Nucleation of superconductivity in a film in a stepped magnetic field

The linearized Ginzburg–Landau operator H = −∂²/∂x² + (−i∂/∂y − A(x))² acts in the continuum strip, with ψ = 0 at x = 0 and ∂ψ/∂x = 0 at x = 1.5. The field B = A′ is 0 for 0 < x < 1 and 0.5 for 1 < x < 1.5, and A(0) = 0. Enclose E, the bottom of the spectrum.

Bounds are rounded outwards (lower ones down, upper ones up), and the parabolas' minima are rounded down. Gaps come from the printed numbers.

Here A = 0 and ½x − 0.5 in turn. For ψ = e^(iky)f(x), the potential for f is (A − k)², with lowest level E(k).

From above, take f = 3x − x² on 0 < x < 1.5.
x | ∫f² | ∫f′² | ∫Af² | ∫A²f²
0 to 1 | 17/10 | 13/3 | 0 | 0
1 to 1.5 | 47/20 | 1/6 | 1171/3840 | 2773/53760
The best k is ⟨A⟩ ≈ 0.0753, with energy 1.1111 + 0.0127 − 0.0057, so E ≤ 1.119.

A ranges from 0 to 0.25, and beyond those k the potential only rises. In between, E(k) − k² is a minimum of functions linear in k, so it's concave and lies above its chords. Fine step potentials bound E(k) at each node:
k | E(k) ≥ | parabola below E back to the last node (rounded) | its minimum
0 | 1.110 | – | –
0.25 | 1.132 | k² − 0.1620k + 1.1100 | 1.103 at 0.08
The weakest stretch, 0 to 0.25, gives E ≥ 1.103.

Finite elements at k = 0.08 give E ≤ 1.1037958. Adding nodes where the bound is weakest, with each E(k) bounded to five places:
nodes | weakest k | lower | gap/max abs(B) | seconds
2 | 0.08 | 1.103751 | 9.0e-5 | 0.03
3 | 0.08 | 1.1037897 | 1.2e-5 | 0.03
With 3 nodes, the parabolas stay above the unrounded upper bound outside [0, 0.25], so any minimizing k lies there.

At k = 0.08, ⟨x⟩ ≈ 1.05, ⟨(A − k)²⟩ ≈ 0.00716 and E″ ≈ 2.0, and the regions hold 0.3911 and 0.6089 of the state (uncertified).